Eleven strictly correlated electrons in a dome-shaped cloud with a dome-shaped core

In continuous three-dimensional space, eleven electrons have a density ρ that is the sum of a part ∝ √(1 − r²/4) for r < 2, holding 1, and a part ∝ (1 − r²/16)³ for r < 4, holding 10. Pairs at distance d repel with w = exp(−d/5)/d. V is the least mean repulsion of any plan, a joint distribution of the 11 positions with density ρ.

Bounds on V are rounded outwards (lower ones down, upper ones up), and percentages come from the printed numbers unless stated otherwise.

A first bound uses only ∫r²ρ = 1·2 + 10·(48/11) = 502/11. As Σ_{i<j} d² = 11Σ|r_i|² − |Σr_i|², the mean d² of the 55 pairs is at most (1/5)·(502/11) ≈ 9.13, and since w is falling and convex in d², V is at least 55 times w at that d²: V ≥ 9.9.

Upper bounds. The mean number N(r) within r is 1, 2, … at r = 0.963, 1.24, 1.45, 1.64, 1.81, 1.98, 2.17, 2.37, 2.60, 2.89. Cut ρ into 2200 thin shells of equal weight, deal them into 200 equally likely configurations, optimize each one's angles and rotate it at random. Placing electrons at N(r) = t, 1 + t, 2 + t, … for 0 < t < 1 gives V ≤ 12.6548, the zigzag t, 2 − t, 2 + t, 4 − t, 4 + t, … gives 12.6201, and annealing the deal gives 12.6132 (20 s).

Lower bounds. Suppose w ≥ g = u(r) + u(r′) + Σ_{l≤L} K_l(r, r′) P_l(cos θ) at all radii and mutual angles θ, where each kernel K_l is positive semidefinite. Summed over all pairs and self-pairs, its term is a sum of squared multipole moments, which average at least those of ρ (zero for l > 0). So V ≥ 10∫ρu + ½∬ρρK₀ − ½Σ∫ρK_l(r, r). A semidefinite program finds g in 20 radial splines, and interval arithmetic checks it everywhere, lowering it slightly where needed. Gaps to the best plan are relative to its repulsion:
L | unknowns | V ≥ | gap | time | g at r = r′ = 1.9
0 | 210 | 7.6576 | 39% | 5 s | 0.123
1 | 420 | 11.5840 | 8.2% | 8 s | 0.216 + 0.141 cos θ
2 | 630 | 12.3579 | 2.0% | 8 s | 0.247 + 0.187 cos θ + 0.063 P₂
3 | 840 | 12.5878 | 0.20% | 9 s | 0.267 + 0.224 cos θ + 0.106 P₂ + 0.032 P₃
4 | 1050 | 12.5909 | 0.18% | 13 s | 0.270 + 0.230 cos θ + 0.113 P₂ + 0.038 P₃ + 0.004 P₄
6 | 1470 | 12.5910 | 0.18% | 19 s | 0.270 + 0.230 cos θ + 0.114 P₂ + 0.038 P₃ + 0.004 P₄
Terms of g under 0.0005 in size are left out.

So 12.5910 ≤ V ≤ 12.6132. What follows is uncertified. In the best plan, multipole fluctuations account for 3% of the unrounded gap (l = 1), 5% (l = 2), 5% (l = 3) and 6% (l = 4). The rest is any other l, w − g on the plan's pairs, and discretization.

The bound's derivative approximates the Kantorovich potential v = δV/δρ; a trap −v would balance the repulsion. The last three columns are averages over the best plan, for an electron at r and for the count within r:
r | N(r) | ρ | v − v(3.3) | outward force | distance to nearest neighbour | count's variance
0.55 | 0.20 | 0.28 | 2.40 | 0.56 | 1.7 | 0.16
0.8 | 0.59 | 0.26 | 2.24 | 0.74 | 1.7 | 0.24
1.2 | 1.83 | 0.22 | 1.89 | 1.0 | 1.7 | 0.34
1.4 | 2.73 | 0.20 | 1.68 | 1.1 | 1.7 | 0.39
1.6 | 3.80 | 0.18 | 1.47 | 1.1 | 1.7 | 0.18
1.8 | 4.97 | 0.15 | 1.26 | 1.1 | 1.8 | 0.55
2 | 6.13 | 0.10 | 1.05 | 1.0 | 1.9 | 0.56
2.2 | 7.16 | 0.083 | 0.855 | 0.96 | 2.0 | 1.30
2.4 | 8.13 | 0.064 | 0.669 | 0.89 | 2.1 | 1.21
2.7 | 9.38 | 0.039 | 0.417 | 0.79 | 2.2 | 0.26
3.1 | 10.48 | 0.016 | 0.127 | 0.66 | 2.4 | 0.25
3.3 | 10.78 | 0.0080 | 0 | 0.60 | 2.6 | 0.17

How closely the rounded series for g follow w at r = r′ = 1.9:
θ | w | L = 1 | L = 2 | L = 4 | L = 6
15° | 1.826 | 0.352 | 0.484 | 0.627 | 0.628
30° | 0.835 | 0.338 | 0.448 | 0.552 | 0.553
45° | 0.514 | 0.316 | 0.395 | 0.453 | 0.453
60° | 0.360 | 0.287 | 0.333 | 0.353 | 0.353
75° | 0.272 | 0.252 | 0.270 | 0.272 | 0.271
90° | 0.217 | 0.216 | 0.216 | 0.215 | 0.215
105° | 0.182 | 0.180 | 0.173 | 0.179 | 0.179
120° | 0.157 | 0.146 | 0.146 | 0.156 | 0.156
150° | 0.131 | 0.094 | 0.124 | 0.129 | 0.130
180° | 0.123 | 0.075 | 0.123 | 0.119 | 0.120

Each program's dual is a relaxed pair distribution. In any plan 11 + 2⟨Σ_{i<j} P_l(cos θ)⟩ is a mean square, but these distributions need to keep it nonnegative only for l ≤ L:
l | L = 1 | L = 2 | L = 4 | L = 6 | plan
1 | 0.3 | 0.1 | 0.03 | 0.03 | 0.1
2 | −40 | 1.2 | 1.3 | 1.3 | 1.4
3 | 26 | −29 | 0.8 | 0.9 | 0.8
4 | 43 | 53 | 0.9 | 0.9 | 2.0
5 | −6 | 1.6 | 33 | 33 | 34
6 | −10 | 28 | 12 | 13 | 12

Some of the plan's configurations, as radii and angles from the outermost, with their repulsion before rounding:
3.4 at 0°, 2.2 at 90°, 2.2 at 90°, 2.1 at 89°, 2.1 at 134°, 2.1 at 133°, 2.1 at 133°, 1.4 at 54°, 1.4 at 53°, 1.4 at 52°, 0.44 at 179°: repulsion 12.8
3.0 at 0°, 2.6 at 142°, 2.6 at 81°, 2.3 at 100°, 2.1 at 84°, 1.9 at 125°, 1.8 at 134°, 1.6 at 59°, 1.3 at 59°, 1.2 at 49°, 0.63 at 145°: repulsion 12.6
2.9 at 0°, 2.7 at 140°, 2.7 at 139°, 2.4 at 74°, 2.0 at 72°, 1.9 at 73°, 1.7 at 83°, 1.6 at 84°, 1.3 at 135°, 1.1 at 133°, 0.76 at 9°: repulsion 12.6
3.0 at 0°, 2.7 at 145°, 2.6 at 132°, 2.5 at 75°, 2.0 at 74°, 1.9 at 69°, 1.7 at 91°, 1.5 at 78°, 1.4 at 136°, 0.99 at 132°, 0.85 at 16°: repulsion 12.6
3.2 at 0°, 3.0 at 167°, 2.4 at 103°, 2.3 at 92°, 2.3 at 73°, 1.7 at 64°, 1.7 at 119°, 1.5 at 127°, 1.2 at 53°, 1.1 at 45°, 0.93 at 137°: repulsion 12.5